Bounds on the lowest ²Eu and ⁴A₂g levels of LiH₄⁴⁺ (centred square, R = 1.5 bohr)

Three electrons move in the continuum around fixed nuclei: H(1), H(2), H(3) and H(4) go round a square, at a distance R from Li at its centre, where R = 1.5. In atomic units Ĥ = h₁ + h₂ + h₃ + 1/r₁₂ + 1/r₁₃ + 1/r₂₃, with h = −∇²/2 − 3/r_Li − 1/r_H(1) − 1/r_H(2) − 1/r_H(3) − 1/r_H(4). Energies omit the nuclear repulsion, 4·3/1.5 + 4·1/2.1213 + 2·1/3 ≈ 10.552. The point group is D4h, with Li at (0, 0, 0) and H(1) at (1.50, 0, 0) and the others placed by symmetry. In each of the sectors ²Eu (transforming like x) and ⁴A₂g (transforming like xy(x² − y²)), the levels are E₀ ≤ E₁ ≤ …, with each multiplet counted once. Enclose E₀.

Bounds are rounded outwards (lower ones and ρ down, upper ones up). Percentage gaps come from the printed numbers.

The simplest bound unites the centres. With the hydrogen-like g_A = −∇²/2 − 7/r_A, h = (3/7)g_Li + (1/7)g_H(1) + (1/7)g_H(2) + (1/7)g_H(3) + (1/7)g_H(4), so dropping the repulsion and filling each g's shells gives at least −55.125 for doublets (1s² 2s) and −36.75 for quartets (1s 2s 2p). The states of h below −1.11 are counted by the eigenvalues above 1 of its Birman–Schwinger kernel. Expanding that in 1925 Sturmians, with a bound on the rest, shows that eigenvalue number 31 is at most 0.975, so there are only 30: 6×a₁g + 5×eu + 4×a₂u + 2×b₁g + 2×b₂g + 2×eg + b₂u + b₁u. Gaussian orbitals |i⟩ approximate those, and 2×eu + b₁g + 3×a₁g + b₂g + 2×a₂u + eg more allow for correlation. Bounds on their residuals prove h ≥ Σ eᵢ|i⟩⟨i| − 1.11(1 − P), where P projects on all 43. These are the main ones used below, with their radius about the centre of charge, their mean inverse distance from each kind of centre (which shows where they sit) and their e:

orbital | √⟨r²⟩ | ⟨1/r_Li⟩ | ⟨1/r_H(1)⟩ | e
1a₁g | 0.577 | 3.00 | 0.67 | −7.171
1eu | 1.41 | 0.89 | 0.71 | −3.784
2a₁g | 1.63 | 1.02 | 0.68 | −3.527
1a₂u | 1.39 | 0.94 | 0.56 | −3.288
1b₁g | 1.8 | 0.64 | 0.75 | −2.861
1b₂g | 2.0 | 0.59 | 0.54 | −2.343
2eu | 2.5 | 0.62 | 0.48 | −2.040
3eu | 2.6 | 0.46 | 0.51 | −1.694
4eu | 3.0 | 0.39 | 0.37 | −1.433

Without repulsion a configuration has its bare energy, the sum of its e. Bazley's projection restores part of the repulsion: by Cauchy–Schwarz, 1/r₁₂ is at least the operator that is (Q r₁₂ Q)⁻¹ on a set Q of orbital pairs and 0 elsewhere. One use of it is to split Ĥ into pairs, as half the sum of hᵢ + hⱼ + 2/rᵢⱼ. Each term is then above −9.529 (³Eu) as a triplet and −11.337 (¹A₁g) as a singlet. That gives (3/4)(−9.529 − 11.337) ≥ −15.650 for doublets, which have on average 3/2 pairs of each kind, and (3/2)(−9.529) ≥ −14.294 for quartets, whose three pairs are all triplets. With the three projected repulsions kept together, a state with an electron outside P is only known to lie above the other two electrons' bound plus that electron's −1.11. That is a ceiling on the bounds, at −12.748 − 1.11 = −13.858 for doublets and −10.214 − 1.11 = −11.324 for quartets. With all pairs in Q, the sectors with the lowest bounds are:

sector | lowest configuration | bare | configurations | E₀ ≥
²Eu | (1a₁g)² 1eu | −7.171 − 7.171 − 3.784 = −18.126 | 3450 | −15.083
²A₁g | (1a₁g)² 2a₁g | −7.171 − 7.171 − 3.527 = −17.869 | 2022 | −14.930
²A₂u | (1a₁g)² 1a₂u | −7.171 − 7.171 − 3.288 = −17.630 | 1878 | −14.575
²B₁g | (1a₁g)² 1b₁g | −7.171 − 7.171 − 2.861 = −17.203 | 1712 | −14.457
²B₂g | (1a₁g)² 1b₂g | −7.171 − 7.171 − 2.343 = −16.685 | 1712 | −14.064
⁴A₂g | 1a₁g (1eu)² | −7.171 − 3.784 − 3.784 = −14.739 | 744 | −12.727
⁴Eu | 1a₁g 1eu 2a₁g | −7.171 − 3.784 − 3.527 = −14.482 | 1578 | −12.634
⁴Eg | 1a₁g 1eu 1a₂u | −7.171 − 3.784 − 3.288 = −14.243 | 1522 | −12.214
⁴A₂u | 1a₁g 2a₁g 1a₂u | −7.171 − 3.527 − 3.288 = −13.986 | 833 | −12.087
⁴B₁g | 1a₁g 2a₁g 1b₁g | −7.171 − 3.527 − 2.861 = −13.559 | 778 | −11.868

The next bare energies in ²Eu are (1a₁g)² 2eu at −16.382, (1a₁g)² 3eu at −16.036 and (1a₁g)² 4eu at −15.775. The next bare energies in ⁴A₂g are 1a₁g 1eu 2eu at −12.995, 1a₁g 1eu 3eu at −12.649 and 1a₁g 1eu 4eu at −12.388. With Q limited to pairs of the lowest orbitals (41 s in all), the ceiling and the first two levels' bounds are:

orbitals | ²Eu ceiling | E₀ ≥ | E₁ ≥ | ⁴A₂g ceiling | E₀ ≥ | E₁ ≥
3 | −14.074 | −15.369 | −15.005 | −11.809 | −12.864 | −12.377
4 | −14.015 | −15.310 | −14.946 | −11.570 | −12.848 | −12.377
5 | −14.012 | −15.307 | −14.943 | −11.382 | −12.848 | −12.377
7 | −14.012 | −15.299 | −14.943 | −11.380 | −12.832 | −12.311
12 | −14.004 | −15.262 | −14.589 | −11.355 | −12.788 | −11.940
17 | −13.987 | −15.246 | −14.311 | −11.353 | −12.785 | −11.677
30 | −13.976 | −15.226 | −14.004 | −11.346 | −12.770 | −11.422
36 | −13.974 | −15.220 | −14.000 | −11.345 | −12.763 | −11.415
43 | −13.858 | −15.083 | −13.868 | −11.324 | −12.727 | −11.381

For a normalized ψ of K symmetrized correlated Gaussians, λ = ⟨Ĥ⟩ is an upper bound and r = (Ĥ − λ)ψ is the residual. If λ < ρ ≤ E₁, then (Ĥ − E₀)(Ĥ − ρ) ≥ 0, which gives Temple's E₀ ≥ λ − ‖r‖²/(ρ − λ). Even with half its kinetic energy, h is certified to stay above −13. So with T the electrons' kinetic energy and any s > 0, Ĥ + c ≥ (T + s)/2 for c = 39 + s/2. Dividing the product by Ĥ + c discounts the residual's short wavelengths, and gives the weighted bound E₀ ≥ λ − μ(ρ + c)/(ρ − λ) for a certified μ ≥ 2⟨r|(T + s)⁻¹|r⟩. Both norms are rounded up far enough to cover the rounding of λ.

²Eu has ρ = −13.868, s = 10 and c = 44:

K | λ | ‖r‖² | μ | Temple's bound | weighted bound | seconds
2 | −14.663 | 36.0 | 0.411 | −60.0 | −30.241 | 0.4
4 | −14.815 | 25.5 | 0.176 | −41.8 | −20.416 | 0.9
8 | −14.888 | 19.1 | 0.0767 | −33.7 | −17.154 | 2.0
16 | −14.919 | 11.2 | 0.0280 | −25.6 | −15.722 | 5.5
32 | −14.932 | 7.02 | 0.00940 | −21.53 | −15.199 | 18
64 | −14.9364 | 3.42 | 0.00265 | −18.14 | −15.0112 | 61
128 | −14.9374 | 1.73 | 0.000604 | −16.56 | −14.9545 | 240

In the last row ρ − λ = 1.0694, so the weighted bound subtracts 0.000604·30.132/1.0694 ≤ 0.0171.

⁴A₂g has ρ = −11.381, s = 10 and c = 44:

K | λ | ‖r‖² | μ | Temple's bound | weighted bound | seconds
1 | −11.964 | 22.1 | 0.871 | −49.9 | −60.697 | 0.3
2 | −12.477 | 22.8 | 0.329 | −33.3 | −22.269 | 0.5
4 | −12.619 | 16.4 | 0.108 | −25.9 | −15.465 | 1.3
8 | −12.677 | 10.3 | 0.0377 | −20.63 | −13.626 | 3.2
16 | −12.693 | 5.21 | 0.0118 | −16.67 | −12.987 | 9.5
32 | −12.6990 | 3.75 | 0.00336 | −15.55 | −12.7822 | 30
64 | −12.7004 | 1.52 | 0.000714 | −13.86 | −12.7181 | 120

In the last row ρ − λ = 1.3194, so the weighted bound subtracts 0.000714·32.619/1.3194 ≤ 0.0177.

Here are the lower bounds together. In brackets is each one's gap to the best upper bound, relative to the ionization energy (the ion's ground energy, from a separate trial function, less this level's upper bound: −12.619 + 14.937 = 2.318 for ²Eu) and the mean electron repulsion (1.899 for ⁴A₂g).

method | ²Eu | ⁴A₂g
united centres | −55.125 (1734%) | −36.75 (1266%)
bare | −18.126 (138%) | −14.739 (107%)
pairs | −15.650 (31%) | −14.294 (84%)
Bazley, 43 orbitals | −15.083 (6.3%) | −12.727 (1.4%)
Temple | −16.56 (70%) | −13.86 (61%)
weighted | −14.9545 (0.74%) | −12.7181 (0.93%)
E₀ ∈ | [−14.9545, −14.9374] | [−12.7181, −12.7004]

⁴A₂g − ²Eu is in [2.2193, 2.2541], and the first row whose bound on ⁴A₂g proves that order is "bare". Adding at least 10.552 for the centres puts ²Eu above −4.403, at least 3.319 above separated ground-state Li⁺ + H + H⁺ + H⁺ + H⁺ (at most −(3 − 5/16)² − 1/2 ≤ −7.722, by a screened 1s² trial function). Adding at least 10.552 for the centres puts ⁴A₂g above −2.167, at least 3.333 above separated ground-state Li²⁺ + H + H + H⁺ + H⁺ (−9/2 − 1/2 − 1/2 = −5.5). The lowest doublet is ²Eu, as the same methods give ²A₁g ≥ −14.930, ²A₂u ≥ −14.575, ²B₁g ≥ −14.457 and at least −14.064 in every other sector. The lowest quartet is ⁴A₂g, as the same methods give ⁴Eu ≥ −12.634, ⁴Eg ≥ −12.214, ⁴A₂u ≥ −12.087 and at least −11.868 in every other sector. The last trial functions have these means, which are not bounds (Σ runs over the electrons or their pairs, and equivalent centres are averaged):

state | kinetic energy | r₁₂ | Σ1/rᵢⱼ | Σ1/r_Li | Σ1/r_H(1)
²Eu | 8.347 | 1.47 | 2.868 | 6.022 | 2.022
⁴A₂g | 6.960 | 1.85 | 1.899 | 4.444 | 2.057